Sum-rule bounds on the π polarizability of 1,2-oxaborine

1,2-Oxaborine, C₄H₅BO, is the planar ring O–BH–CH–CH–CH–CH, numbered 1 to 6 in that order. The ring atoms lie on a circle in the yz plane, with z pointing from its centre to O1 and numbers increasing from +z towards +y, and outside bonds are radial. It has O1–B2 = 1.39, B2–C3 = 1.53, C3–C4 = 1.38, C4–C5 = 1.43, C5–C6 = 1.37, C6–O1 = 1.33, B–H = 1.19 and C–H = 1.09 Å. Ĥ is the Coulomb Hamiltonian of 6 π electrons (36 more are frozen) in 6 orbitals: π₁² π₂² π₃² of Hartree–Fock (RHF) in cc-pVDZ, and the 3 virtual π combinations closest to the STO-3G space. Its rounded integrals define a finite-basis problem, not the continuum one. Energies are in Eh, with totals counted from E(RHF) = −253.974 Eh. The Fock levels are π₁ −0.606 (66% on O1), π₂ −0.424 (36% on C4), π₃ −0.318 (32% on C3), π₄ 0.184 (30% on C4), π₅ 0.263 (41% on B2) and π₆ 0.430 (25% on C3). Percentages are uncertified weights of orbitals on atoms and, below, of vectors in excitations i → a of the RHF determinant (only the largest are listed).

ψ is the lowest of 175 ¹A′ states (in Cs). An excited state n, at ω above it, has strength s = |⟨n|Y|ψ⟩|², where Y sums the electrons' coordinates. Bound α_yy = 2Σs/ω, and likewise α_zz, in atomic units, from the sums m_k = Σsωᵏ, which are expectation values in ψ, and a sharp floor under ω. Bounds are rounded outwards. Widths are taken from the printed bounds; other table entries, intermediate steps and diagnostics use unrounded values.

Y takes ψ into 174 excited ¹A′ states, as 55% π₃ → π₄, 17% π₂ → π₅ and 8.5% π₁ → π₅. The lowest (59% π₃ → π₄) has ω ≥ Δ = 0.277. Both ψ and Δ come from an untimed diagonalization, and are then verified. The sums are m₀ = 3.78920, m₁ = 1.57245, m₂ = 0.700217 and m₃ = 0.337452. Putting every ω at Δ gives Unsöld's α_yy ≤ 2m₀/Δ = 7.5784/0.277 ≈ 27.4. The mean is a₁ = m₁/m₀ = 0.41498, so by convexity α_yy ≥ 7.5784/0.41498 ≈ 18.2. With the variance b₁² = m₂/m₀ − a₁² ≈ 0.01258, the worst case is a 2×2 matrix with elements a₁, b₁ and a* that has one level at Δ. That needs a* = 0.277 + 0.01258/(0.41498 − 0.277) ≈ 0.3682, so α_yy ≤ 7.5784/(0.41498 − 0.01258/0.3682) ≈ 20.0. From m₃ the true element is a₂ ≈ 0.5682, and 7.5784/(0.41498 − 0.01258/0.5682) ≈ 19.29 is a lower bound again. In general the sums through m_2k fix k Lanczos steps, and α_yy = 2m₀/(a₁ − b₁²/(a₂ − b₂²/…)). As the derivatives of 1/ω alternate in sign, this is too low when cut off after a_k (Gauss), and too high when closed by the a* that puts a pole at Δ (Radau):
k | a_k | b_k | a* | α_yy ≥ | ≤ | width/middle
1 | 0.4150 | 0.1122 | 0.3682 | 18.2 | 20.0 | 9.4%
2 | 0.5682 | 0.3283 | 0.8158 | 19.29 | 19.63 | 1.7%
3 | 1.094 | 0.3897 | 0.8221 | 19.521 | 19.583 | 0.32%
4 | 1.177 | 0.4585 | 0.8699 | 19.560 | 19.574 | 0.072%
5 | 1.450 | 0.5341 | 0.7687 | 19.5674 | 19.5702 | 0.014%

The 5 steps take 0.2 ms. At k = 2, Gauss puts the rounded strengths 2.963 at 0.356 and 0.826 at 0.627, and Radau 1.232 at 0.277, 2.518 at 0.473 and 0.039 at 1.049. The uncertified spectrum's main lines are 0.955 at 0.278 (59% π₃ → π₄), 0.401 at 0.328 (23% π₂ → π₄) and 1.87 at 0.475 (31% π₂ → π₅). Radau's pole at Δ gives 45% of its bound, and the real level 35% of α_yy. The upper side has 17% of the unrounded slack. The oscillator strengths sum to 2m₁ = 3.14, against 6 active electrons.

Z takes ψ into 174 excited ¹A′ states, as 48% π₃ → π₅ and 38% π₂ → π₄. The lowest (59% π₃ → π₄) has ω ≥ Δ = 0.277. Here m₀ = 3.856, so α_zz ≤ 7.711/0.277 ≈ 27.9, and then:
k | a_k | b_k | a* | α_zz ≥ | ≤ | width/middle
1 | 0.4373 | 0.06881 | 0.3065 | 17.63 | 18.28 | 3.6%
2 | 0.7750 | 0.2600 | 0.4213 | 17.883 | 17.950 | 0.37%
3 | 0.9885 | 0.4166 | 0.5830 | 17.907 | 17.920 | 0.073%

By each table's last row, the difference α_yy − α_zz lies in [1.6474, 1.6632], and its sign is settled at k = 2. At a frequency ν < 0.277, 2/ω becomes 1/(ω − ν) + 1/(ω + ν). At k = 5, the ν² coefficient of α_yy lies in [158.55, 159.12], and α_yy(ν) in:
ν | k = 1 | k = 2 | k = 5
0.083 | [19.0, 21.3] | [20.29, 20.85] | [20.7404, 20.7489]
0.17 | [21.9, 27.7] | [24.4, 26.6] | [26.100, 26.196]
0.25 | [28.6, 70.7] | [36.0, 62.9] | [52.4, 58.0]